Closed walks for free fermions on a graph of eight sites and eight bonds

Each site has one fermion mode, and the number of particles is free. Enclose the lowest eigenvalue E₀ of
  (a) H = (−c₁†c₂ − c₂†c₃ − c₃†c₄ − c₃†c₅ − 2c₄†c₆ − 2c₅†c₇ − c₆†c₈ − c₇†c₈ + h.c.) − c₁†c₁ − c₂†c₂ − c₃†c₃ − c₄†c₄ − c₅†c₅ − c₆†c₆ − c₇†c₇ + c₈†c₈
  (b) H = (−c₁†c₂ − 2c₂†c₃ − 2c₃†c₄ − 2c₃†c₅ − 2c₄†c₆ − 2c₅†c₇ − c₆†c₈ − c₇†c₈ + h.c.)

Bounds, including intermediate ones, are rounded outwards (lower ones down, upper ones up). Percentages come from the rounded numbers as printed.

(a) Let T be the one-particle matrix. Filling its negative levels gives E₀ = (tr T − S)/2, with S = tr |T|. S is bounded through the traces of powers of T, which are sums over closed walks. Here tr T = −6. Applied to each site's unit vector, T, T² and T³ give
  site 1: (−1, −1, 0, 0, 0, 0, 0, 0), (2, 2, 1, 0, 0, 0, 0, 0), (−4, −5, −3, −1, −1, 0, 0, 0)
  site 2: (−1, −1, −1, 0, 0, 0, 0, 0), (2, 3, 2, 1, 1, 0, 0, 0), (−5, −7, −7, −3, −3, −2, −2, 0)
  site 3: (0, −1, −1, −1, −1, 0, 0, 0), (1, 2, 4, 2, 2, 2, 2, 0), (−3, −7, −10, −10, −10, −6, −6, −4)
  site 4 (and 5, in another order): (0, 0, −1, −1, 0, −2, 0, 0), (0, 1, 2, 6, 1, 4, 0, 2), (−1, −3, −10, −16, −3, −18, −4, −2)
  site 6 (and 7): (0, 0, 0, −2, 0, −1, 0, −1), (0, 0, 2, 4, 0, 6, 1, 0), (0, −2, −6, −18, −4, −14, −1, −7)
  site 8: (0, 0, 0, 0, 0, −1, −1, 1), (0, 0, 0, 2, 2, 0, 0, 3), (0, 0, −4, −2, −2, −7, −7, 3)
Their squared norms add up to tr T² = 2 + 3 + 4 + 2·6 + 2·6 + 3 = 36, tr T⁴ = 9 + 19 + 37 + 2·62 + 2·57 + 17 = 320 and tr T⁶ = 52 + 149 + 446 + 2·719 + 2·626 + 131 = 3468. By Hölder's inequality, √((tr T²)³/tr T⁴) ≤ S ≤ √(n tr T²) for n sites. That is √(36³/320) ≤ S ≤ √(8·36), or 12.0747 ≤ S ≤ 16.9706.

By the rows' sums of absolute values, every level has a size x between 0 and 4. Sum over the levels a polynomial that is nonnegative there, and whose only odd power is x:
  (2x − 3)²(4 − x)(x + 7) = −4x⁴ + 139x² − 363x + 252, so S ≤ (−4·320 + 139·36 + 252·8)/363 = 5740/363 ≤ 15.8127
  (2x² − 9x + 8)²(4x² + 36x + 97) = 16x⁶ − 456x⁴ + 6033x² − 11664x + 6208, so S ≤ (16·3468 − 456·320 + 6033·36 + 6208·8)/11664 ≤ 15.1252
  x(2x − 5)²(4 − x)(36x² + 324x + 845) = −144x⁶ + 4504x⁴ − 56325x² + 84500x, so S ≥ (144·3468 − 4504·320 + 56325·36)/84500 ≥ 12.8498
Finally, E₀ = (−6 − S)/2.

Hence −10.5626 ≤ E₀ ≤ −9.4249, a gap of 18% of the upper bound's depth below the spectrum's mean (at −3). Numerically (uncertified) E₀ ≈ −10.1691, so the upper bound has 65% of the slack.

(b) Here tr T = 0. Applied to each site's unit vector, T, T² and T³ give
  site 1: (0, −1, 0, 0, 0, 0, 0, 0), (1, 0, 2, 0, 0, 0, 0, 0), (0, −5, 0, −4, −4, 0, 0, 0)
  site 2: (−1, 0, −2, 0, 0, 0, 0, 0), (0, 5, 0, 4, 4, 0, 0, 0), (−5, 0, −26, 0, 0, −8, −8, 0)
  site 3: (0, −2, 0, −2, −2, 0, 0, 0), (2, 0, 12, 0, 0, 4, 4, 0), (0, −26, 0, −32, −32, 0, 0, −8)
  site 4 (and 5): (0, 0, −2, 0, 0, −2, 0, 0), (0, 4, 0, 8, 4, 0, 0, 2), (−4, 0, −32, 0, 0, −18, −10, 0)
  site 6 (and 7): (0, 0, 0, −2, 0, 0, 0, −1), (0, 0, 4, 0, 0, 5, 1, 0), (0, −8, 0, −18, −10, 0, 0, −6)
  site 8: (0, 0, 0, 0, 0, −1, −1, 0), (0, 0, 0, 2, 2, 0, 0, 2), (0, 0, −8, 0, 0, −6, −6, 0)
So tr T² = 1 + 5 + 12 + 2·8 + 2·5 + 2 = 46, tr T⁴ = 5 + 57 + 180 + 2·100 + 2·42 + 12 = 538 and tr T⁶ = 57 + 829 + 2788 + 2·1464 + 2·524 + 136 = 7786. By Hölder's inequality, √(46³/538) ≤ S ≤ √(8·46), or 13.4507 ≤ S ≤ 19.1834.

Now x ≤ 6:
  (x − 2)²(6 − x)(x + 10) = −x⁴ + 72x² − 256x + 240, so S ≤ (−538 + 72·46 + 240·8)/256 = 2347/128 ≤ 18.3360
  (x² − 5x + 5)²(x² + 10x + 30) = x⁶ − 35x⁴ + 575x² − 1250x + 750, so S ≤ (7786 − 35·538 + 575·46 + 750·8)/1250 = 17.1248
  x(x − 3)²(6 − x)(2x² + 24x + 81) = −2x⁶ + 117x⁴ − 2349x² + 4374x, so S ≥ (2·7786 − 117·538 + 2349·46)/4374 ≥ 13.8728
Finally, E₀ = −S/2.

Hence −8.5624 ≤ E₀ ≤ −6.9364, a gap of 23% of the upper bound's depth below the spectrum's mean (at 0). Numerically E₀ ≈ −8.2784, so the upper bound has 83% of the slack.